A lower bound worked in full for CN₂O₂ (SMILES N#C[N+](=O)[O-]) with N2–O1 at 2.4 Å, (4e, 4o)

The model geometry is planar C2v, with these bond lengths in Å: C–N1 1.14; C–N2 1.42; N2–O1, N2–O2 1.20. Angles: N1–C–N2 180°, O1–N2–C 116°. From there N2–O1 is set to 2.4 Å, the pieces moving rigidly. H is the Coulomb Hamiltonian of 4 electrons in the 4 natural orbitals of a ¹A′ CASSCF/cc-pVDZ solution, with 16 inner orbitals (14 a′, 2 a″) kept full.

Orbitals (Cs labels; main atomic weights):
1 (a′): mixed; O1 2p 52%, O2 2p 40%
2 (a″): π(N2–O1); O1 2p 51%, N2 2p 32%
3 (a″): π*(N–O); O1 2p 49%, N2 2p 33%
4 (a′): σ*(N2–O1); O1 2p 47%, O2 2p 35%

With E_pq = Σ_σ a†_pσ a_qσ, and leaving out the constant energy of the nuclei and inner orbitals, H = Σ h_pq E_pq + ½ Σ (pq|rs)(E_pq E_rs − δ_qr E_ps). The integrals below, rounded to whole millihartrees (mEh), define this finite model, whose lower bounds say nothing about the continuum. Those not related to them by permutation symmetry are zero.
h₁₁ = −1630, h₂₂ = −1552, h₃₃ = −1534, h₄₄ = −1576, h₁₄ = −178, h₂₃ = −227
(11|11) = 461, (22|22) = 435, (33|33) = 443, (44|44) = 468, (11|22) = 394, (11|33) = 396, (11|44) = 463, (22|33) = 439, (22|44) = 405, (33|44) = 407
(12|12) = 15, (13|13) = 14, (14|14) = 275, (23|23) = 245, (24|24) = 16, (34|34) = 17
(11|14) = 43, (11|23) = 64, (12|13) = 6, (12|24) = 6, (12|34) = 15, (13|24) = 15, (13|34) = 6, (14|22) = 76, (14|23) = 209, (14|33) = 72, (14|44) = 48, (22|23) = 73, (23|33) = 69, (23|44) = 61, (24|34) = 5

Enclose its lowest singlet energy E by a trial state and a certificate short enough to check.

Energy bounds are rounded outwards (lower ones down, upper ones up), and floors on eigenvalues and the certificate's constant are rounded down. Gaps come from the printed energies.

The determinant Φ with occupations |2200⟩ has E₀ = 2h₁₁ + 2h₂₂ + (11|11) + (22|22) + 4(11|22) − 2(12|12) = −3922. These orthogonal functions have its spin:
E₄₂²Φ/2, with coupling to Φ (24|24) = 16, lies −2h₂₂ + 2h₄₄ − (22|22) + (44|44) − 4(11|22) + 4(11|44) + 2(12|12) − 2(14|14) = −259 above it
E₃₁E₄₂Φ, with squared norm 4 and coupling to Φ 4(13|24) − 2(14|23) = −358
E₃₁²E₄₂²Φ/4, with coupling to Φ 0
On Φ and these, H − E₀ has the lower triangle [0; 16, −259; −358, 30, −448; 0, 14, −358, 207]. The coefficients 1, −1.12, 0.79, 0.59 give E ≤ −3922 − 1539.2277/5.0989 ≤ −4223.87. Full CI, which is numerically exact, gives E ≤ −4376.319, so the correlation energy E₀ − E is 454.319 mEh.

On 4 electrons, H is a sum over pairs of K = (h + h′)/3 + v, where h and h′ act on the pair's two electrons and v is their repulsion. A singlet has on average 3 singlet and 3 triplet pairs. Each costs at least K's lowest eigenvalue for its spin (the D condition). The normalized pair 11 has 2×(−1630)/3 + 461 = −625.7, and 12 has (−1630 − 1552)/3 + 394 ± 15. Here are K's blocks, as rounded lower triangles, each with a floor on its eigenvalues that was proved by exact elimination.
Singlet 11, 14, 22, 23, 33, 44: [−625.7; −23.1, −330.7; 15.0, 8.5, −599.7; 8.5, 30.0, −3.8, −344.7; 14.0, 8.5, 245.0, −9.4, −579.7; 275.0, −16.0, 16.0, 7.1, 17.0, −582.7] ≥ −880.2
Singlet 12, 13, 24, 34: [−651.7; −5.7, −644.7; 22.7, 224.0, −621.7; 224.0, 18.7, −9.7, −612.7] ≥ −885.6
Triplet 12, 13, 24, 34: [−681.7; −17.7, −672.7; −10.7, −194.0, −653.7; −194.0, −6.7, −19.7, −646.7] ≥ −885.6
Triplet 14: at least −880.7
Triplet 23: at least −834.7
So E ≥ −3×885.6 − 3×885.6 = −5313.6, a gap of 206% of the correlation energy.

Holes give the Q condition. The full shell has the Fock elements F₁₁ = −1630 + 461 + 2×394 − 15 + 2×396 − 14 + 2×463 − 275 = 1033, F₂₂ = −1552 + 435 + 2×394 − 15 + 2×439 − 245 + 2×405 − 16 = 1083, F₃₃ = −1534 + 443 + 2×396 − 14 + 2×439 − 245 + 2×407 − 17 = 1117, F₄₄ = −1576 + 468 + 2×463 − 275 + 2×405 − 16 + 2×407 − 17 = 1134, F₁₄ = 197 and F₂₃ = 154, and the energy tr(h + F) = −1925. Its 4 holes have −F for h and the same repulsion, and form 3 singlet and 3 triplet pairs.
Singlet 11, 14, 22, 23, 33, 44: [−227.7; −32.1, 15.7; 15.0, 8.5, −287.0; 8.5, 30.0, 30.6, −49.3; 14.0, 8.5, 245.0, 25.0, −301.7; 275.0, −25.0, 16.0, 7.1, 17.0, −288.0] ≥ −539.7
Singlet 12, 13, 24, 34: [−296.3; 18.7, −306.7; 16.3, 224.0, −318.0; 224.0, 12.3, 14.7, −326.3] ≥ −538.6
Triplet 12, 13, 24, 34: [−326.3; 6.7, −334.7; −4.3, −194.0, −350.0; −194.0, −0.3, 4.7, −360.3] ≥ −540.8
Triplet 14: at least −534.4
Triplet 23: at least −539.4
So E ≥ −1925 − 3×539.7 − 3×540.8 = −5166.5, a gap of 174%.

Subtracting squares first does better. Let γ_pq = ⟨E_pq⟩ and Γ_pq,rs = Σ_στ ⟨a†_pσ a†_qτ a_sτ a_rσ⟩ = Γ_qp,sr = Γ_rs,pq in a real state, so that ⟨H⟩ = Σ h_pq γ_pq + ½ Σ (pr|qs) Γ_pq,rs. ‖B‖² is ⟨B†B⟩ summed over any spin components, and P†_pq = a†_p↑a†_q↓ + a†_q↑a†_p↓ (one term if p = q).
s₁ = ‖E₁₄ + 0.76E₄₁ + 0.72E₂₃ + 0.71E₃₂‖² = 0.5776γ₁₁ + 0.5041γ₂₂ + 0.5184γ₃₃ + γ₄₄ + 1.5776Γ₁₄,₄₁ + 1.0225Γ₂₃,₃₂ + 1.52Γ₁₁,₄₄ + 2.5144Γ₁₂,₄₃ + 2.5192Γ₁₃,₄₂ + 1.0224Γ₂₂,₃₃
s₂ = ‖P†₂₂ + 0.83P†₃₃ + 0.77P†₂₃ + 0.37P†₁₄‖² = 3.1485 − 0.1369γ₁₁ − 1.5929γ₂₂ − 1.2818γ₃₃ − 0.1369γ₄₄ − 2.8182γ₂₃ + 0.1369Γ₁₄,₁₄ + 0.1369Γ₁₄,₄₁ + 0.5Γ₂₂,₂₂ + 0.5929Γ₂₃,₂₃ + 0.5929Γ₂₃,₃₂ + 0.34445Γ₃₃,₃₃ + 0.74Γ₁₄,₂₂ + 0.5698Γ₁₄,₂₃ + 0.5698Γ₁₄,₃₂ + 0.6142Γ₁₄,₃₃ + 1.54Γ₂₂,₂₃ + 0.83Γ₂₂,₃₃ + 1.2782Γ₂₃,₃₃
s₃ = ‖P†₁₁ − 0.81P†₁₄ + 0.75P†₄₄‖² = 2.8747 − 1.6561γ₁₁ − 1.2186γ₄₄ + 2.835γ₁₄ + 0.5Γ₁₁,₁₁ + 0.6561Γ₁₄,₁₄ + 0.6561Γ₁₄,₄₁ + 0.28125Γ₄₄,₄₄ − 1.62Γ₁₁,₁₄ + 0.75Γ₁₁,₄₄ − 1.215Γ₁₄,₄₄
s₄ = ‖P†₁₄ − 0.22P†₂₂ − 0.17P†₃₃ − 0.02P†₂₃‖² = 2.0781 − γ₁₁ − 0.0488γ₂₂ − 0.0293γ₃₃ − γ₄₄ − 0.0156γ₂₃ + Γ₁₄,₁₄ + Γ₁₄,₄₁ + 0.0242Γ₂₂,₂₂ + 0.0004Γ₂₃,₂₃ + 0.0004Γ₂₃,₃₂ + 0.01445Γ₃₃,₃₃ − 0.44Γ₁₄,₂₂ − 0.04Γ₁₄,₂₃ − 0.04Γ₁₄,₃₂ − 0.34Γ₁₄,₃₃ + 0.0088Γ₂₂,₂₃ + 0.0374Γ₂₂,₃₃ + 0.0068Γ₂₃,₃₃
s₅ = ‖P†₁₄ + 0.52P†₁₁ + 0.39P†₄₄‖² = 2.4225 − 1.2704γ₁₁ − 1.1521γ₄₄ − 1.82γ₁₄ + 0.1352Γ₁₁,₁₁ + Γ₁₄,₁₄ + Γ₁₄,₄₁ + 0.07605Γ₄₄,₄₄ + 1.04Γ₁₁,₁₄ + 0.2028Γ₁₁,₄₄ + 0.78Γ₁₄,₄₄

In ⟨H⟩ − 155.1s₁ − 38.4s₂ − 22.1s₃ − 9s₄ − 1.1s₅, these coefficients change:
constant: −3.1485×38.4 − 2.8747×22.1 − 2.0781×9 − 2.4225×1.1 ≥ −205.81
γ₁₁: −1630 − 0.5776×155.1 + 0.1369×38.4 + 1.6561×22.1 + 9 + 1.2704×1.1 ≈ −1667.33
γ₂₂: −1552 − 0.5041×155.1 + 1.5929×38.4 + 0.0488×9 ≈ −1568.58
γ₃₃: −1534 − 0.5184×155.1 + 1.2818×38.4 + 0.0293×9 ≈ −1564.92
γ₄₄: −1576 − 155.1 + 0.1369×38.4 + 1.2186×22.1 + 9 + 1.1521×1.1 ≈ −1688.64
γ₁₄: −356 − 2.835×22.1 + 1.82×1.1 ≈ −416.65
γ₂₃: −454 + 2.8182×38.4 + 0.0156×9 ≈ −345.64
Γ₁₁,₁₁: 230.5 − 0.5×22.1 − 0.1352×1.1 ≈ 219.3
Γ₁₄,₁₄: 463 − 0.1369×38.4 − 0.6561×22.1 − 9 − 1.1 ≈ 433.14
Γ₁₄,₄₁: 275 − 1.5776×155.1 − 0.1369×38.4 − 0.6561×22.1 − 9 − 1.1 ≈ 0.46
Γ₂₂,₂₂: 217.5 − 0.5×38.4 − 0.0242×9 ≈ 198.08
Γ₂₃,₂₃: 439 − 0.5929×38.4 − 0.0004×9 ≈ 416.23
Γ₂₃,₃₂: 245 − 1.0225×155.1 − 0.5929×38.4 − 0.0004×9 ≈ 63.64
Γ₃₃,₃₃: 221.5 − 0.34445×38.4 − 0.01445×9 ≈ 208.14
Γ₄₄,₄₄: 234 − 0.28125×22.1 − 0.07605×1.1 ≈ 227.7
Γ₁₁,₁₄: 86 + 1.62×22.1 − 1.04×1.1 ≈ 120.66
Γ₁₁,₄₄: 275 − 1.52×155.1 − 0.75×22.1 − 0.2028×1.1 ≈ 22.45
Γ₁₂,₄₃: 418 − 2.5144×155.1 ≈ 28.02
Γ₁₃,₄₂: 418 − 2.5192×155.1 ≈ 27.27
Γ₁₄,₂₂: 12 − 0.74×38.4 + 0.44×9 ≈ −12.46
Γ₁₄,₂₃: 30 − 0.5698×38.4 + 0.04×9 ≈ 8.48
Γ₁₄,₃₂: 30 − 0.5698×38.4 + 0.04×9 ≈ 8.48
Γ₁₄,₃₃: 12 − 0.6142×38.4 + 0.34×9 ≈ −8.53
Γ₁₄,₄₄: 96 + 1.215×22.1 − 0.78×1.1 ≈ 121.99
Γ₂₂,₂₃: 146 − 1.54×38.4 − 0.0088×9 ≈ 86.78
Γ₂₂,₃₃: 245 − 1.0224×155.1 − 0.83×38.4 − 0.0374×9 ≈ 54.22
Γ₂₃,₃₃: 138 − 1.2782×38.4 − 0.0068×9 ≈ 88.86
Sharing each, unrounded, among its equal moments gives new integrals, and a new K.
Singlet 11, 14, 22, 23, 33, 44: [−672.95; −12.89, −685.06; 15.00, −8.81, −649.56; 8.49, 8.48, −20.10, −564.63; 14.00, −6.03, 54.22, −18.64, −626.99; 22.45, −11.94, 16.00, 7.07, 17.00, −670.36] ≥ −695.09
Singlet 12, 13, 24, 34: [−669.64; 12.39, −667.42; 12.56, 28.64, −664.74; 29.01, 8.56, 8.39, −660.52] ≥ −695.08
Triplet 12, 13, 24, 34: [−699.64; 0.39, −695.42; −0.56, 1.36, −696.74; 0.99, 3.44, −1.61, −694.52] ≥ −699.86
Triplet 14: at least −685.98
Triplet 23: at least −691.91
So E ≥ −205.81 − 3×695.09 − 3×699.86 = −4390.66, a gap of 3.2%, and with the short trial state −4390.66 ≤ E ≤ −4223.87.

What each square buys, with the weights optimized afresh each time:
square | E ≥ with those up to it | E ≥ with all but it
s₁ | −4519.8 | −5154
s₂ | −4452.4 | −4486.0
s₃ | −4396.0 | −4447.0
s₄ | −4390.8 | −4391.0
s₅ | −4390.6 | −4390.8

A semidefinite program over all squares of aa, a†a† and a†a (DQG) certifies −4378.53 (a gap of 0.49%, in 0.02 s). Adding T1 and T2′, the sums of two squares of cubic operators whose three-electron terms cancel, gives −4376.347 (a gap of 0.0062%, in 0.04 s).